Weighted clusters for the spin-1/2 J–Q model on the rhombus-decorated tungsten carbide net, Q = 1

Spins 1/2 sit on the infinite tungsten carbide net with every bond replaced by two paths of two bonds. Its 3D cell has 14 sites (A1, A2, B1 to B12), and B7(−1,0,0) is B7 shifted by (−1,0,0) cells. Each cell's 24 bonds are equivalent, with J = 1: A1–B1, A1–B2, A1–B3, A1–B4, A1–B5, A1–B6, A1–B7(−1,0,0), A1–B8, A1–B9(−1,0,1), A1–B10, A1–B11(0,0,1), A1–B12, A2–B1, A2–B2, A2–B3(0,0,−1), A2–B4(0,−1,−1), A2–B5(1,0,−1), A2–B6(0,−1,−1), A2–B7, A2–B8(0,−1,0), A2–B9, A2–B10(0,−1,0), A2–B11, A2–B12(1,0,0).
H = Σ J Sᵢ·Sⱼ − Q Σ R counts each bond once, with Q = 1 and ħ = 1. Each cell has a term R on the rings A1–B1–A2–B2, A1–B3–A2(0,0,1)–B11(0,0,1), A1–B4–A2(0,1,1)–B6, A1–B5–A2(−1,0,1)–B9(−1,0,1), A1–B7(−1,0,0)–A2(−1,0,0)–B12 and A1–B8–A2(0,1,0)–B10. On a ring 1–2–3–4, R = Π₁₂Π₃₄ + Π₁₄Π₂₃, with the singlet projector Πᵢⱼ = 1/4 − Sᵢ·Sⱼ. Bound the ground-state energy per site, e.

Bounds are rounded outwards (lower ones down, upper ones up). Unless stated otherwise, gaps and percentages come from the printed numbers.

Let c be the mean of ⟨S·S⟩ over the bonds and r that of ⟨R⟩ over the rings. Then e = (12/7)c − (3/7)r. One bond has S·S = −3/4, 1/4 at total spin 0, 1, with levels −0.75, 0.25. R lies between 0 and 3/2. Term by term, e ≥ −(12/7) × 0.75 − (3/7) × 1.5 > −1.9286.

Any state bounds e from above. These repeat a unit along the given cell vectors, perhaps with commuting or disjoint gates on top, so that interval arithmetic can evaluate them on the infinite lattice.
optimized unit | repeated by | e ≤
14 unentangled spins | (1,0,0) (0,1,0) (0,0,1) | −0.6428
two 14-site clusters | (1,1,−1) (1,0,0) (0,1,1) | −0.7078
two 14-site clusters joined by four 4-site gates | (1,1,−1) (1,0,0) (0,1,1) | −0.7340

For Anderson's cluster bound, spread one cell's total couplings, 24 for c and −6 for r, over the matching terms in a cluster, to make an operator W. Averaged over its symmetry copies, ⟨W⟩ = 14e in the ground state, so e ≥ λ/14 for its lowest eigenvalue λ. The weights can be tuned, and other terms added with weights that cancel over equivalent places, since neither changes that average. These are six of 44 clusters tried with tuned weights, each the best trade-off of bound and simplicity in its size range, except III, picked as a weaker contrast:
I, a bond with four of its twelve neighbours: A1, B1, A2, B2, B3, B11(0,0,1)
II, a bond with six of its twelve neighbours: A1, B1, A2, B2, B4, B5, B6, B9(−1,0,1)
III, a square with four of its 20 neighbours and two further sites: A1, B1, A2, B2, B3, B11, B3(0,0,−1), B11(0,0,1), A1(0,0,−1), A2(0,0,1)
IV, a bond with nine of its twelve neighbours: A1, B1, A2, B2, B11(0,0,1), B10, B7(−1,0,0), B4, B5, B8, B12
V, a bond with ten of its twelve neighbours and one further site: A1, B1, A2, B2, B3, B11(0,0,1), B10, B7(−1,0,0), B4, B5, A2(0,0,1), B8, B12
VI, a bond with its twelve neighbours and one further site: A1, B1, A2, B2, B3, B11(0,0,1), B10, B7(−1,0,0), B4, B5, A2(0,0,1), B8, B12, B6, B9(−1,0,1)

The table has certified lower bounds on e, with the number of free weights in brackets. The gap is from a row's best bound to the best trial state's energy, relative to 0.6804, that state's depth below the infinite-temperature energy −3/56.
cluster | sites | bonds | equal weights | tuned weights | added pair terms | added four-site terms | gap | seconds
I | 6 | 6 | −1.2591 | −1.0330 (2) | −1.0330 (3) | −1.0268 (6) | 43% | <0.1
II | 8 | 8 | −1.1489 | −0.9066 (2) | −0.9066 (3) | −0.9030 (6) | 25% | 0.2
III | 10 | 12 | −1.1385 | −1.0101 (3) | −1.0054 (6) | −1.0046 (30) | 40% | 0.4
IV | 11 | 11 | −1.0637 | −0.8268 (7) | −0.8140 (22) | not run | 12% | 0.4
V | 13 | 14 | −1.0078 | −0.7949 (11) | −0.7911 (39) | not run | 8.4% | 2
VI | 15 | 16 | −0.9790 | −0.7718 (2) | −0.7678 (9) | not run | 5.0% | 4
On VI, tuned weights close 85% of the gap from −0.9790 and added pair terms 1.6%. The 8 sites of II beat the 10 of III by 0.1016.

Number the sites of VI from 1 to 15. Each row's terms share its weight evenly.
for | terms | equal weight | mean in a ground state of that W | tuned weight
c | 1–2, 1–4, 1–5, 1–6 | 6 | −0.307 | 5.2
c | 1–7, 1–8, 1–9, 1–10, 1–12, 1–13, 1–14, 1–15 | 12 | −0.219 | 25.4
c | 2–3, 3–4, 5–11, 6–11 | 6 | −0.498 | −6.6
r | 1–2–3–4, 1–5–11–6 | −6 | 1.040 | −6
Equal weights let c be −0.498 on 2–3 but −0.219 on the equivalent 1–7. Tuning gives these two terms the weights −1.7 and 3.2, and both means become −0.285 in a mixture of the tuned W's lowest states. For total Sᶻ = 5/2, 7/2, 9/2, 11/2, 13/2, W's lowest levels are −10.8055, −10.8055, −10.8055, −10.7995, −10.7317, and no other sector goes below the least of them. With these rounded weights, interval Cholesky factorization proves W ≥ −10.8055, so e ≥ −0.7719. The table's −0.7718 comes from a separate certificate, with the weights tuned to seven decimals.

That optimum still tells apart operators that the lattice makes equivalent. Added terms equalize the sets (a) and (b) in turn, each the best of up to four tried, using two of the seven further free weights.
set | added terms | mean just before its turn | weight
(a) | S·S on 2–5, 4–6 | 0.240 | −3.37
(a) | S·S on 7–9, 8–10, 12–14, 13–15 | 0.250 | 3.37
(b) | S·S on 2–6, 4–5 | 0.244 | −2.77
(b) | S·S on 7–14, 8–15, 9–12, 10–13 | 0.249 | 2.77
The four earlier weights are now 5.17, 25.42, −6.59, −6. With this rounding, W ≥ −10.7627, so e ≥ −0.7688, a gain of 0.0031. With unrounded weights, the two steps bring 94% and 6% of the gain. The table's −0.7678 comes from a separate certificate, with all nine free weights tuned to seven decimals.

The best lower bound is the table's entry for VI with added pair terms, whose certificate isn't printed. So −0.7678 ≤ e ≤ −0.7340, which is 0.0912 to 0.1250 below the unentangled state's −0.6428. Diagonalizing 14 sites with periods (1,0,0) (0,1,0) (0,0,1) gives an uncertified −0.7614.
uncertified mean | optimum of cluster VI | best trial state | difference × coefficient in e
c | −0.2863 | −0.2823 | 0.0069
r | 0.6461 | 0.5838 | 0.0267
The last column adds up to 0.0336, which differs from cluster VI's gap of 0.0338 owing to rounding.

Retuning cluster V, without added terms, at other values of Q gives these bounds, beside its uncertified means:
Q | e ≥ | c | r
0.25 | −0.5814 | −0.30 | 0.64
0.5 | −0.6511 | −0.30 | 0.66
0.75 | −0.7224 | −0.30 | 0.67
1.25 | −0.8683 | −0.29 | 0.69
1.5 | −0.9424 | −0.29 | 0.69
2 | −1.0921 | −0.29 | 0.70
Used as a trial state at another Q, the original ground state has energy e + (−(3/7)r)(Q − 1), which can't be below that row's bound. Since e ≤ −0.7340, Q = 2 gives r ≤ (−1.0921 + 0.7340)/(−3/7) ≤ 0.836 and Q = 0.25 gives r ≥ (−0.5814 + 0.7340)/(9/28) ≥ 0.474.